Two-electron density-matrix bounds for H₂SiO⁺ with Si–O at 1.9 Å, (7e, 6o)

The model geometry is planar C2v, with these bond lengths in Å: Si–O 1.62; each Si–H 1.48. Angle: H1–Si–H2 131°. From there Si–O is set to 1.9 Å, the pieces moving rigidly. H is the Coulomb Hamiltonian of 7 electrons in the 6 natural orbitals of a ²B₂ CASSCF/cc-pVDZ solution, with 8 inner orbitals (5 a₁, 1 b₁, 2 b₂) kept full. This finite model is defined by its integrals in double precision, and its lower bounds say nothing about the continuum.

Orbitals (C2v labels; main atomic weights; outer means beyond the valence shells):
1 (a₁): O 2s
2 (b₁): O 2pπ
3 (a₁): σ(Si–O); O 2p 72%, Si 3p 18%
4 (b₂): O 2p
5 (a₁): σ*(Si–O); Si 3p 36%, O 2p 21%, Si 3s 18%, non-valence 17%
6 (b₁): partly outer

The determinant Φ with occupations |222100⟩ and unpaired spins up lies at −364.5764 hartree. E is H's lowest doublet eigenvalue, in millihartree (mEh) from there, and −E will be called the correlation energy. How closely does each positivity condition bound E, and what does it forbid?

Energy bounds are rounded outwards (lower ones down, upper ones up). The gaps and percentages that follow come from the printed numbers, and are rounded down where marked ≥.

⟨H⟩ is linear in the one- and two-electron density matrices (the moments), so its minimum under conditions that every state obeys is a lower bound, here certified in interval arithmetic. The minimizing moments are called the optimum. With annihilators a, occupations n = a†a and their total N, ⟨B†B⟩ ≥ 0 for any linear combination B of monomials aa (D), a†a† (Q) or a†a (G). For aaa (T1) or a†aa (T2), the three-electron terms cancel in ⟨B†B + BB†⟩ ≥ 0. With S_z = S = 1/2, the sum rules are ⟨X(N↑ − 4)⟩ = ⟨X(N↓ − 3)⟩ = ⟨XS₊⟩ = 0 for X = 1 or a†a. They fix 6 ↑↑, 12 ↑↓ and 3 ↓↓ electron pairs, and 1, 6 and 3 hole pairs. The 314 distinct moments fill blocks of these sizes.
operators | A₁ | A₂ | B₁ | B₂
D, Q, ΔS_z = 0 | 14 | 4 | 12 | 6
D, Q, ΔS_z = ±1 | 4 | 2 | 6 | 3
G, ΔS_z = 0 | 28 | 8 | 24 | 12
G, ΔS_z = ±1 | 14 | 4 | 12 | 6
T1, ΔS_z = ±1/2 | 27 | 18 | 28 | 17
T1, ΔS_z = ±3/2 | 4 | 6 | 6 | 4
T2, ΔS_z = ±1/2 | 99 | 54 | 96 | 57
T2, ΔS_z = ±3/2 | 27 | 18 | 28 | 17

H couples Φ by V = 250 mEh to a function with occupations |211111⟩ that lies Δ = 1585 above it, so those two alone reach about Δ/2 − √(V² + Δ²/4) = −38. Full CI (49 ²B₂ functions) gives a state Ψ with the leading weights |222100⟩ 0.955, |211111⟩ 0.017, |220120⟩ 0.013, |202102⟩ 0.0085, |221110⟩ 0.0026, |212101⟩ 0.0023 and occupations 1.999, 1.961, 1.953, 1.000, 0.048, 0.039. Ψ proves E ≤ −73.726 and is numerically exact, so a lower bound's gap to that is its own slack. Among cheaper upper bounds, CISD (27 functions) gives −71.1 and CISDT (44 functions) gives −72.44, with excitations counted by orbital occupations.

In the ladder, Pauli caps each spin orbital at one electron. An eigenvalue is the least value of a condition's mean square over B with coefficients of norm 1, and the last column has those below −10⁻⁵ of the next two conditions, at each optimum.
conditions | E ≥ | gap | gap over −E | seconds | eigenvalues
D | −3394 | 3320.274 | 4504% | 0.04 | Q −1.9, G −6.2
D+Pauli | −1960 | 1886.274 | 2558% | 0.04 | Q −0.99, G −3.1
DQ | −254.6 | 180.874 | 245% | 0.06 | G −0.45, T1 −0.19
DG | −85.32 | 11.594 | 16% | 0.09 | Q −0.026, T1 −0.023
DQG | −76.50 | 2.774 | 3.8% | 0.1 | T1 −0.0024, T2 −0.0041
DQG+T1 | −75.378 | 1.652 | 2.2% | 0.2 | T2 −0.0011
DQG+T2 | −74.078 | 0.352 | 0.48% | 1.0 | –
DQG+T1+T2 | −74.078 | 0.352 | 0.48% | 1.3 | –

D alone lets orbital 1 [O 2s] hold 3.39 electrons, and Pauli closes 43% of the D gap.

The D+Pauli optimum violates Q, for example on orbitals 1 [O 2s] and 3 [σ(Si–O)]. Take B₁ = a†₁↑a†₁↓ and B₂ = a†₃↑a†₃↓.
rounded mean of | Ψ | D+Pauli
B₁†B₁ = (1−n₁↑)(1−n₁↓) = 1 − n₁↑ − n₁↓ + n₁↑n₁↓ | 0.000 | 0.823
B₂†B₂ = (1−n₃↑)(1−n₃↓) = 1 − n₃↑ − n₃↓ + n₃↑n₃↓ | 0.014 | 0.670
B₁†B₂ = a₁↓a₁↑a†₃↑a†₃↓ = a†₃↑a†₃↓a₁↓a₁↑ | 0.002 | −1.702
For B = B₁ + B₂, the last column gives ⟨B†B⟩ = 0.823 + 0.670 − 2×1.702 = −1.911, against 0.018 in Ψ. In all, Q closes 90% of the D+Pauli gap. Imposing this 2×2 block alone gives E ≥ −1875, or 5.0% of the gain from Q. All of Q on these 2 orbitals gives E ≥ −1641, or 19% of that gain.

The DQ optimum violates G, for example on orbital 4 [O 2p]. For B = a†₄↑a₄↓, B†B = (1−n₄↑)n₄↓ = n₄↓ − n₄↑n₄↓ has the mean 0.003 in Ψ, but −0.049 in that optimum. In all, G closes 98% of the DQ gap. Imposing this inequality alone gives E ≥ −249.6, or 2.8% of the gain from G.

The DG optimum violates Q, for example on orbitals 1 [O 2s], 3 [σ(Si–O)] and 5 [σ*(Si–O)]. Take B₁ = a†₅↑a†₅↓, B₂ = a†₃↑a†₃↓ and B₃ = a†₁↑a†₁↓.
rounded mean of | Ψ | DG
B₁†B₁ = (1−n₅↑)(1−n₅↓) = 1 − n₅↑ − n₅↓ + n₅↑n₅↓ | 0.966 | 0.963
B₂†B₂ = (1−n₃↑)(1−n₃↓) = 1 − n₃↑ − n₃↓ + n₃↑n₃↓ | 0.014 | 0.016
B₃†B₃ = (1−n₁↑)(1−n₁↓) = 1 − n₁↑ − n₁↓ + n₁↑n₁↓ | 0.000 | 0.003
B₁†B₂ = a₅↓a₅↑a†₃↑a†₃↓ = a†₃↑a†₃↓a₅↓a₅↑ | −0.113 | −0.128
B₁†B₃ = a₅↓a₅↑a†₁↑a†₁↓ = a†₁↑a†₁↓a₅↓a₅↑ | −0.017 | −0.058
B₂†B₃ = a₃↓a₃↑a†₁↑a†₁↓ = a†₁↑a†₁↓a₃↓a₃↑ | 0.002 | −0.003
For B = B₁ + 4B₂ + 4B₃, the last column gives ⟨B†B⟩ = 0.963 + 16×0.016 + 16×0.003 − 8×0.128 − 8×0.058 − 32×0.003 = −0.317, against 0.214 in Ψ. In all, Q closes 76% of the DG gap. Imposing this 3×3 block alone gives E ≥ −83.67, or 19% of the gain from Q. All of Q on these 3 orbitals gives E ≥ −82.81, or 28% of that gain.

The DQG optimum violates T1, for example on orbitals 3 [σ(Si–O)], 5 [σ*(Si–O)] and 6 [partly outer]. Take B₁ = a₆↑a₅↑a₃↓ and B₂ = a₆↓a₅↑a₃↑ (braces are anticommutators).
rounded mean of | Ψ | DQG
{B₁†, B₁} = n₃↓n₅↑n₆↑ + (1−n₃↓)(1−n₅↑)(1−n₆↑) = 1 − n₃↓ − n₅↑ − n₆↑ + n₃↓n₅↑ + n₃↓n₆↑ + n₅↑n₆↑ | 0.0061 | 0.0045
{B₂†, B₂} = n₃↑n₅↑n₆↓ + (1−n₃↑)(1−n₅↑)(1−n₆↓) | 0.0010 | 0.0013
{B₁†, B₂} = [n₅↑ + (1−n₅↑)]a†₃↓a†₆↑a₆↓a₃↑ = a†₃↓a†₆↑a₆↓a₃↑ | 0.0022 | 0.0035
In the last column the cross term's size exceeds the Cauchy–Schwarz limit √(0.0045×0.0013) = 0.0024. For B = B₁ − B₂, ⟨B†B + BB†⟩ = 0.0045 + 0.0013 − 2×0.0035 = −0.0012, against 0.0027 in Ψ. In all, T1 closes 40% of the DQG gap. Imposing this 2×2 block alone gives E ≥ −76.47, or 2.7% of the gain from T1. All of T1 on these 3 orbitals gives E ≥ −76.45, or 4.5% of that gain.

The DQG optimum violates T2, for example on orbitals 2 [O 2pπ], 3 [σ(Si–O)], 5 [σ*(Si–O)] and 6 [partly outer]. Take B₁ = a†₃↑a₂↓a₂↑ and B₂ = a†₅↑a₆↑a₂↓.
rounded mean of | Ψ | DQG
{B₁†, B₁} = n₂↑n₂↓(1−n₃↑) + (1−n₂↑)(1−n₂↓)n₃↑ = n₃↑ + n₂↑n₂↓ − n₂↑n₃↑ − n₂↓n₃↑ | 0.0223 | 0.0222
{B₂†, B₂} = n₂↓(1−n₅↑)n₆↑ + (1−n₂↓)n₅↑(1−n₆↑) | 0.0117 | 0.0108
{B₁†, B₂} = −[n₂↓ + (1−n₂↓)]a†₂↑a†₅↑a₆↑a₃↑ = −a†₂↑a†₅↑a₆↑a₃↑ | −0.0153 | −0.0168
In the last column the cross term's size exceeds the Cauchy–Schwarz limit √(0.0222×0.0108) = 0.0155. For B = 2B₁ + 3B₂, ⟨B†B + BB†⟩ = 4×0.0222 + 9×0.0108 − 12×0.0168 = −0.0156, against 0.0109 in Ψ. In all, T2 closes 87% of the DQG gap. Imposing this 2×2 block alone gives E ≥ −76.47, or 1.2% of the gain from T2. All of T2 on these 4 orbitals gives E ≥ −75.712, or 33% of that gain.

The DQG+T1 optimum violates T2, for example on orbitals 1 [O 2s], 3 [σ(Si–O)] and 5 [σ*(Si–O)]. Take B₁ = a†₅↑a₅↓a₁↓ and B₂ = a†₁↑a₃↓a₁↓.
rounded mean of | Ψ | DQG+T1
{B₁†, B₁} = n₁↓(1−n₅↑)n₅↓ + (1−n₁↓)n₅↑(1−n₅↓) = n₅↑ − n₁↓n₅↑ + n₁↓n₅↓ − n₅↑n₅↓ | 0.00925 | 0.00993
{B₂†, B₂} = (1−n₁↑)n₁↓n₃↓ + n₁↑(1−n₁↓)(1−n₃↓) | 0.00012 | −0.00001
{B₁†, B₂} = [n₁↓ + (1−n₁↓)]a†₁↑a†₅↓a₅↑a₃↓ = a†₁↑a†₅↓a₅↑a₃↓ | 0.00068 | 0.00097
The last column's −0.00001 for B₂ is already impossible, and the cross term makes it worse. For B = B₁ − 7B₂, ⟨B†B + BB†⟩ = 0.00993 − 49×0.00001 − 14×0.00097 = −0.00414, against 0.00561 in Ψ. In all, T2 closes 79% of the DQG+T1 gap. Imposing this 2×2 block alone gains next to nothing. All of T2 on these 3 orbitals gives E ≥ −75.332, or 3.5% of the gain from T2.

The optima's moments, here and above, are uncertified. In this selection, n with no arrow counts both spins, and S is an orbital's spin.
rounded mean of | Ψ | DQG+T1+T2 | DQG+T1 | DQG | DQ
n₁ | 1.999 | 1.999 | 1.998 | 1.998 | 1.969
n₂ | 1.961 | 1.960 | 1.958 | 1.956 | 1.832
n₃ | 1.953 | 1.952 | 1.950 | 1.949 | 1.838
n₄ | 1.000 | 1.000 | 1.002 | 1.004 | 1.035
n₅ | 0.048 | 0.049 | 0.051 | 0.051 | 0.162
n₆ | 0.039 | 0.040 | 0.041 | 0.042 | 0.164
a†₅↑a†₅↓a₃↓a₃↑ | −0.113 | −0.113 | −0.115 | −0.115 | −0.279
a†₆↑a†₆↓a₂↓a₂↑ | −0.093 | −0.094 | −0.094 | −0.095 | −0.274
a†₅↑a†₅↓a₂↓a₂↑ | −0.019 | −0.018 | −0.018 | −0.015 | 0.003
S₃·S₅ | −0.011 | −0.011 | −0.012 | −0.011 | 0.006
S₂·S₆ | −0.011 | −0.011 | −0.012 | −0.011 | −0.001

So −74.078 ≤ E ≤ −73.726. CISD provably holds at least 71.1/76.50 ≥ 92.9% of the correlation energy by DQG, and 71.1/74.078 ≥ 95.9% by DQG+T1+T2.